The 2pσ level of AlN¹⁹⁺ at R = 0.2 bohr

An electron in ℝ³ has H = −½Δ − 13/r_A − 7/r_B in atomic units, with A and B fixed 0.2 apart. In ξ = (r_A+r_B)/0.2 and η = (r_B−r_A)/0.2, 2pσ has axial angular momentum m = 0, no node in ξ and one node in η. We enclose the 2pσ eigenvalue E.

Bounds are rounded outwards (lower ones down, upper ones up). Gaps and percentages come from the printed numbers, unless stated otherwise.

At R = 0 the level is the 2p state of charge 20, at −50. 1sσ and 2pσ never cross, so at large R they end at −169/2 (n = 1 on A) and −49/2 (n = 1 on B), 2pσ with parabolic numbers n₁ = 0, n₂ = 0.

With E = −50p², 2r_Ar_B(H−E) splits into
X = −∂(ξ²−1)∂ + p²(ξ²−1) − 4ξ on ξ > 1 and Y = −∂(1−η²)∂ + p²(1−η²) − 1.2η on |η| < 1.
Let α be X's lowest eigenvalue, and β Y's second. Both grow with p, and they cancel at the p of 2pσ. So any p and λ with α ≥ λ ≥ −β prove E ≥ −50p², and the reverse inequalities prove the reverse.

For a lower bound take p = 1.12 and λ = −2.68, and put ν = 4/2p = 25/14 and x = 2.24(ξ−1). Expand in Laguerre functions, f = e^(−x/2) Σ cₖLₖ(x). X is the diagonal 4.48(k+1/2) − ν(ν−1) − 4, plus D†D with D = x d/dx + x/2 − 11/14. D†D is a sum of squares that link neighbouring k. Dropping the squares that reach k ≥ 2 can only lower X + 2.68. It leaves a diagonal tail ≥ 8.47 and this form, exact in the proof and rounded here:
−0.4831c₀² + 3.997c₁² + (0.7857c₀ + c₁)².
Gaussian elimination, here and below on the exact form, gives the pivots 0.134 (c₀), 0.400 (c₁). Each negative one counts an eigenvalue under λ, and with no negative pivot, α ≥ −2.68.

On series Σ (2l+1)uₗPₗ(η) of Legendre polynomials, Y − 2.68 has the form Σ [(2l+1)(l²+l−3.88)uₗ² + 1.2(l+1)(uₗ−uₗ₊₁)² + 1.2544(l+1)(l+2)(uₗ−uₗ₊₂)²/(2l+3)]. Dropping the squares that reach l ≥ 5 leaves a tail ≥ 26.12 and this symmetric 5×5 band matrix:
l | diagonal | to l+1 | to l+2 | pivot
0 | −1.844 | −1.2 | −0.8363 | −1.84
1 | −0.5347 | −2.4 | −1.505 | 0.246
2 | 19.59 | −3.6 | −2.150 | 5.98
3 | 66.75 | −4.8 | – | 20.2
4 | 152.0 | – | – | 146
With one negative pivot, β ≥ 2.68 and E ≥ −50(1.12)² ≥ −62.72.

For an upper bound keep every square, but set the coefficients with k ≥ 2 or l ≥ 5 to zero, which can only raise α and β. At p = 1.115, λ = −2.685 and ν = 400/223, X + 2.685 gives
−0.5087c₀² + 3.951c₁² + (0.7937c₀ + c₁)² + (−0.2063c₁)²,
which is about −0.17 at (c₀, c₁) = (6, −1), so α < −2.685. Y − 2.685 gives Σ [(2l+1)(l²+l−3.885)uₗ² + 1.2(l+1)(uₗ−uₗ₊₁)² + 1.243225(l+1)(l+2)(uₗ−uₗ₊₂)²/(2l+3)]:
l | diagonal | to l+1 | to l+2 | pivot
0 | −1.856 | −1.2 | −0.8288 | −1.86
1 | −0.5631 | −2.4 | −1.492 | 0.213
2 | 19.54 | −3.6 | −2.131 | 3.56
3 | 69.46 | −4.8 | – | −19.1
4 | 161.4 | – | – | 172
With 2 negative pivots, β < 2.685 and E < −62.16.

Keeping N Laguerre and L Legendre terms, and tuning p, gives these bounds on E. The spreads are the distances between the two bounds on α, and on β, at the true p.
N | L | α spread | β spread | lower | upper | gap/(−E) | time
0 | 0 | – | – | −145 | none | – | 6 ms
2 | 3 | 0.001 | 0.4 | −73.2 | −62.0 | 18% | 7 ms
2 | 5 | 0.001 | 0.0006 | −62.365 | −62.329 | 0.058% | 7 ms
3 | 7 | 4×10⁻⁵ | 9×10⁻⁸ | −62.33680 | −62.33602 | 0.0013% | 7 ms
4 | 7 | 3×10⁻⁶ | 9×10⁻⁸ | −62.336322 | −62.336263 | 9.5×10⁻⁵% | 6 ms
5 | 7 | 3×10⁻⁷ | 9×10⁻⁸ | −62.3362896 | −62.3362815 | 1.3×10⁻⁵% | 6 ms
6 | 9 | 4×10⁻⁸ | <10⁻¹¹ | −62.33628438 | −62.33628352 | 1.4×10⁻⁶% | 6 ms
The first row, with no squares, solves 2p + 2/p − 4/p² = 3.2. With long cuts but one whole group of squares omitted, the bound is −102 without 1.2(1−η) (64% too low), −79.4 without p²(1−η²) (27% too low) and −71.0 without D†D (14% too low).

Uncertified, the eigenfunctions of X and Y for 2pσ have ⟨ξ⟩ = 1.607, ⟨ξ²⟩ = 2.913, ⟨η⟩ = −0.276 and ⟨η²⟩ = 0.555. So ⟨1/r_A⟩ = 10(1.607 − 0.276)/(2.913 − 0.555) = 5.64, ⟨1/r_B⟩ = 10(1.607 + 0.276)/(2.913 − 0.555) = 7.99. Their unrounded values give ⟨−½Δ⟩ = 67.0 and, by the virial theorem, dE/dR = −23.

Stretching AlN¹⁹⁺ in 2pσ, cuts that reach a gap of 0.01% before rounding give:
R | p | N | L | E
0.1 | 0.53 | 3 | 5 | [−55.594, −55.591]
0.2 | 1.1 | 3 | 6 | [−62.337, −62.336]
0.3 | 1.7 | 3 | 6 | [−60.987, −60.985]
0.5 | 2.5 | 2 | 6 | [−51.374, −51.368]
0.8 | 3.6 | 2 | 8 | [−41.340, −41.337]
1.5 | 6.1 | 2 | 10 | [−33.204, −33.201]
At R = 0.2 the level is below both its limits, so neither −50 nor −49/2 bounds it from below.